Ground state of a quantum graph with one independent loop and six Dirichlet ends

The wires are AB, AC, CD, DE, DF, DG, FH, FI, IJ, IM, JK, JL, KM, AO, BO, BO, CO, KO, MO of length 1. On each, the Hamiltonian is −d²/dx². At an end marked O, ψ = 0. At the vertices A to M, ψ is continuous and its outgoing slopes add up to zero. Bound the lowest level λ₁.

Bounds are rounded outwards (lower ones down, upper ones up), and the tabulated energies are rounded up. Gaps come from the printed bounds.

The total length is 19, and cutting DE, DG, FH or JL would isolate a part from O, so rearrangement onto an interval with one free end gives λ₁ ≥ π²/1444 ≥ 0.00683.

The torsion function w solves −w″ = 1. Its vertex values, named after the vertices, obey Σ(own − neighbour's)/ℓ = Σℓ/2, summed over a vertex's wires, of lengths ℓ:

6A − 2B − 2C = 3
−2A + 6B = 3
−2A + 6C − 2D = 3
−C + 4D − E − F − G = 2
−2D + 2E = 1
−2D + 6F − 2H − 2I = 3
−2D + 2G = 1
−2F + 2H = 1
−2F + 6I − 2J − 2M = 3
−2I + 6J − 2K − 2L = 3
−2J + 6K − 2M = 3
−2J + 2L = 1
−2I − 2K + 6M = 3

So (A, B, C, D, E, F, G, H, I, J, K, L, M) = (1446, 825, 2484, 4977, 5320, 5412, 5320, 5755, 4475, 4259, 2671, 4602, 2725)/686.

wire | ℓ | w, with x from the first end | maximum | ∫w | ∫w²
AB | 1 | 723/343 − 139x/343 − x²/2 | 2.108 at A | 1.73858 | 3.09
AC | 1 | 723/343 + 1381x/686 − x²/2 | 3.621 at C | 2.94776 | 8.88
CD | 1 | 1242/343 + 1418x/343 − x²/2 | 7.255 at D | 5.52138 | 31.59
DE | 1 | 711/98 + x − x²/2 | 380/49 at E | 7.58844 | 57.61
DF | 1 | 711/98 + 389x/343 − x²/2 | 7.889 at F | 7.65549 | 58.64
DG | 1 | 711/98 + x − x²/2 | 380/49 at G | 7.58844 | 57.61
FH | 1 | 2706/343 + x − x²/2 | 8.389 at H | 8.22255 | 67.63
FI | 1 | 2706/343 − 297x/343 − x²/2 | 7.889 at F | 7.28960 | 53.30
IJ | 1 | 4475/686 + 127x/686 − x²/2 | 6.540 at x = 127/686 | 6.44922 | 41.60
IM | 1 | 4475/686 − 201x/98 − x²/2 | 6.523 at I | 5.33115 | 28.96
JK | 1 | 4259/686 − 1245x/686 − x²/2 | 6.208 at J | 5.13435 | 26.81
JL | 1 | 4259/686 + x − x²/2 | 6.708 at L | 6.54179 | 42.82
KM | 1 | 2671/686 + 397x/686 − x²/2 | 4.061 at x = 397/686 | 4.01628 | 16.13
AO | 1 | 723/343 − 1103x/686 − x²/2 | 2.108 at A | 1.13727 | 1.67
BO | 1 | 825/686 − 241x/343 − x²/2 | 1.203 at B | 0.68465 | 0.59
BO | 1 | 825/686 − 241x/343 − x²/2 | 1.203 at B | 0.68465 | 0.59
CO | 1 | 1242/343 − 2141x/686 − x²/2 | 3.621 at C | 1.89383 | 4.68
KO | 1 | 2671/686 − 1164x/343 − x²/2 | 3.894 at K | 2.03013 | 5.39
MO | 1 | 2725/686 − 1191x/343 − x²/2 | 3.972 at M | 2.06948 | 5.60

For a positive function, the least value of −w″/w is a lower bound (Barta), so λ₁ ≥ 1/max w ≥ 0.1192. As a trial state, w gives λ₁ ≤ ∫w/∫w² ≈ 84.53/513.2, at most 0.1648.

A bound on λ₂ comes from the trace of the Green function. Between vertices it is the inverse R of the conductance matrix, and 686R has the lower triangle

A: 309
B: 103 263
C: 138 46 368
D: 105 35 280 735
E: 105 35 280 735 1421
F: 72 24 192 504 504 816
G: 105 35 280 735 735 504 1421
H: 72 24 192 504 504 816 504 1502
I: 39 13 104 273 273 442 273 442 611
J: 27 9 72 189 189 306 189 306 423 715
K: 15 5 40 105 105 170 105 170 235 321 407
L: 27 9 72 189 189 306 189 306 423 715 321 1401
M: 18 6 48 126 126 204 126 204 282 248 214 248 394

Setting ψ = 0 at all vertices lowers no level, and reduces Σ1/λₙ by T = Σℓ(Rᵤᵤ + Rᵤᵥ + Rᵥᵥ)/3 = (675 + 815 + 1383 + 2891 + 2055 + 2891 + 3134 + 1869 + 1749 + 1287 + 1443 + 2831 + 1015 + 309 + 263 + 263 + 368 + 407 + 394)/2058 = 13021/1029. It leaves the lowest levels π² and π². So 1/λ₁ ≤ T + 1/π², or λ₁ ≥ 0.07839, and 1/λ₂ ≤ T + 2/π² − 1/0.1648, or λ₂ ≥ 0.147. That fails to clear 0.1648.

Grounding one more vertex (ψ = 0 there) gives a lowest level of at most λ₂. The new torsion function peaks at 7.898 for A, 8.279 for B, 13/2 for C, 4.843 for D, 5.677 for E, 15/4 for F, 5.677 for G, 4.999 for H, 4.840 for I, 6.114 for J, 6.763 for K, 6.924 for L and 6.485 for M. With F grounded it has A = 24/17, B = 33/34, C = 30/17, D = 81/34, E = 49/17, G = 49/17, H = 1/2, I = 9/4, J = 13/4, K = 9/4, L = 15/4, M = 2 and peaks at L, so Barta gives λ₂ ≥ 0.266.

With more digits, the energy of w is 84.525/513.18 ≈ 0.16471, and its variance is 19/513.18 − 0.16471² ≈ 0.009895. Temple's bound is 0.16471 − 0.009895/(0.266 − 0.16471), so λ₁ ≥ 0.0670, no better than Barta's 0.1192. Each further step solves −v″ = w and replaces w by v. The table gives its energy and variance, and Temple's bound both with λ₂ ≥ 0.266 and with λ₂ ≥ 0.405, which an exact count of levels proves.

step | upper | variance | lower, with 0.266 | with 0.405 | smaller gap/upper | time so far
1 | 0.16471 | 0.009895 | 0.0670 | 0.1235 | 25% | <1 ms
2 | 0.15827 | 0.000127 | 0.15709 | 0.15775 | 0.33% | 3 ms
3 | 0.15809942 | 4.8×10⁻⁶ | 0.158054 | 0.158079 | 0.013% | 6 ms
4 | 0.15808785 | 4.6×10⁻⁷ | 0.1580835 | 0.1580859 | 0.0012% | 8 ms